Ground-state bootstrap of an anharmonic well in a magnetic field

A spinless particle of unit mass and charge moves in ℝ², with ħ = 1, in a uniform field B = 3 across the plane. H = ½(p − A)² + V, with A = ½B(−y, x) and
  V = 0.25(x² − 1)² + 0.5y² + 2x²y².
Bound the ground energy E₀ on both sides.

Bounds, including those on trial energies, are rounded outwards (lower ones down, upper ones up). Widths, growth factors and percentages come from the printed numbers, and keep two significant digits.

Expanded,
  H = 0.5p_x² + 0.5p_y² − 1.5xp_y + 1.5yp_x + 0.25x⁴ + 2x²y² + 0.625x² + 1.625y² + 0.25.
Means are averaged over the symmetries (x, y) → (−x, −y); y → −y with complex conjugation. The equations of motion are
  i[H, x] = p_x + 1.5y
  i[H, y] = p_y − 1.5x
  i[H, p_x] = 1.5p_y − x³ − 4xy² − 1.25x
  i[H, p_y] = −1.5p_x − 4x²y − 3.25y
and stationarity gives
  O = xy: ⟨xp_y⟩ + ⟨yp_x⟩ − 1.5⟨x²⟩ + 1.5⟨y²⟩ = 0
  O = xp_x: ⟨p_x²⟩ + 1.5⟨xp_y⟩ + 1.5⟨yp_x⟩ − ⟨x⁴⟩ − 4⟨x²y²⟩ − 1.25⟨x²⟩ = 0
  O = yp_y: ⟨p_y²⟩ − 1.5⟨xp_y⟩ − 1.5⟨yp_x⟩ − 4⟨x²y²⟩ − 3.25⟨y²⟩ = 0
No operator lowers the ground energy, so ⟨O†[H, O]⟩ ≥ 0:
  O = x − iy: −⟨xp_y⟩ + ⟨yp_x⟩ + 1.5⟨x²⟩ + 1.5⟨y²⟩ + 1 ≥ 0
  O = p_x + ip_y: −1.5⟨p_x²⟩ − 1.5⟨p_y²⟩ + ⟨x³p_y⟩ − 4⟨x²yp_x⟩ + 4⟨xy²p_y⟩ + 1.25⟨xp_y⟩ − 3.25⟨yp_x⟩ + 3.5⟨x²⟩ + 2⟨y²⟩ + 2.25 ≥ 0
  O = p_x − ip_y: 1.5⟨p_x²⟩ + 1.5⟨p_y²⟩ − ⟨x³p_y⟩ + 4⟨x²yp_x⟩ − 4⟨xy²p_y⟩ − 1.25⟨xp_y⟩ + 3.25⟨yp_x⟩ + 3.5⟨x²⟩ + 2⟨y²⟩ + 2.25 ≥ 0
  O = p_x − ix: −⟨p_x²⟩ + 1.5⟨xp_y⟩ − 1.5⟨yp_x⟩ − ⟨x⁴⟩ − 4⟨x²y²⟩ + 0.25⟨x²⟩ + 2⟨y²⟩ + 1.125 ≥ 0
  O = p_y − iy: −⟨p_y²⟩ + 1.5⟨xp_y⟩ − 1.5⟨yp_x⟩ − 4⟨x²y²⟩ + 2⟨x²⟩ − 3.25⟨y²⟩ + 2.125 ≥ 0
Products of x and p are Weyl-ordered.

The lowest Landau level and V ≥ 0 give E₀ ≥ 1.5. With mixed moments, H equals 1.56 + 2x²y² + Σ v†Gv, where the positive pivots of G's Gaussian elimination show that it is a sum of squares:
  v = (x², 1), G = [0.25, −0.2595; −0.2595, 0.2984], pivots ≈ 0.25, 0.029
    v†Gv = 0.25x⁴ − 0.519x² + 0.2984
  v = (p_y, ip_x, iy, x), G = [0.5, −0.4645, −0.8787, −0.75; −0.4645, 0.5, 0.75, 0.7297; −0.8787, 0.75, 1.625, 1.286; −0.75, 0.7297, 1.286, 1.144], pivots ≈ 0.50, 0.068, 0.017, 0.0031
    v†Gv = 0.5p_x² + 0.5p_y² − 1.5xp_y + 1.5yp_x + 1.144x² + 1.625y² − 1.6084
So E₀ ≥ 1.56.

By themselves, squares O†O with O above weight 2 add nothing, since their leading terms can't cancel. They count in the rows that impose both ⟨O†O⟩ ≥ 0 and ⟨O†[H, O]⟩ ≥ 0. The weights are 1 for x and y and 2 for each momentum. The table has the least and greatest ⟨H⟩ that the constraints allow, for all O up to a weight, from exactly checked semidefinite duals. The width between them is relative to E₀ − min V ≈ 1.95.

constraints | free moments | lower | upper | width | seconds
squares only | 9 | 1.59 | none | — | 0.06
both, weight 2 | 7 | 1.59 | 2.78 | 0.61 | 0.09
both, weight 3 | 15 | 1.9442 | 2.014 | 0.036 | 0.1
both, weight 4 | 24 | 1.947063 | 1.9487 | 8.4×10⁻⁴ | 0.3
both, weight 5 | 39 | 1.94711498 | 1.947130 | 7.7×10⁻⁶ | 1
both, weight 6 | 55 | 1.94711545 | 1.94711552 | 3.6×10⁻⁸ | 4

A trial state with 46 oscillator states a mode gives E₀ ≤ 1.94711546. With constraints left out at weight 4, each bound's distance from the opposite end of the best interval, [1.94711545, 1.94711546], grows by the factor in brackets:

restriction | lower | upper
momenta appear in no product | 1.913 (×650) | 2.54 (×370)
no product of two momenta | 1.94670 (×7.9) | 1.9517 (×2.9)
no O above weight 2 mixes variables | 1.930 (×330) | 2.039 (×58)
⟨O†[H, O]⟩ ≥ 0 only to weight 3, stationarity kept | 1.9442 (×56) | 2.014 (×42)
⟨O†O⟩ only to weight 3 | 1.9456 (×29) | 1.964 (×11)

With ⟨H⟩ at most the trial state's energy, the constraints bound other means, beside uncertified values.

mean of | certified at weight 4 | an optimum with squares only
L = xp_y − yp_x | [0.06645, 0.06713] | 0.89
x² + y² | [0.56970, 0.57023] | 1.21
x² − y² | [0.14759, 0.14802] | 0.85
(x² + y²)² | [0.6412, 0.6424] | not fixed

The trial states (x + iy)ᵐ exp(−(x² + y²)/4v) have energies
  m = 0: 0.25/v + 0.25 + 2.25v + 2.75v² ≤ 1.983 at v = 0.26
  m = 1: 0.5/v − 1.25 + 4.5v + 8.25v² ≤ 2.389 at v = 0.24
At B = 0, weight 4 and a trial state put the ground energy in [1.249336, 1.249434], so the diamagnetic shift is in [0.6976814, 0.6977795]. Keeping the zero-field state adds B²⟨x² + y²⟩/8 ≈ 0.880, which is 26% above the shift's upper bound. In other fields, at weight 4:

B | E₀ | ⟨xp_y − yp_x⟩
1.5 | [1.4484, 1.4509] | [0.0262, 0.0297]
4.5 | [2.58872, 2.58967] | [0.1389, 0.1446]
6 | [3.28674, 3.28692] | [0.2702, 0.2741]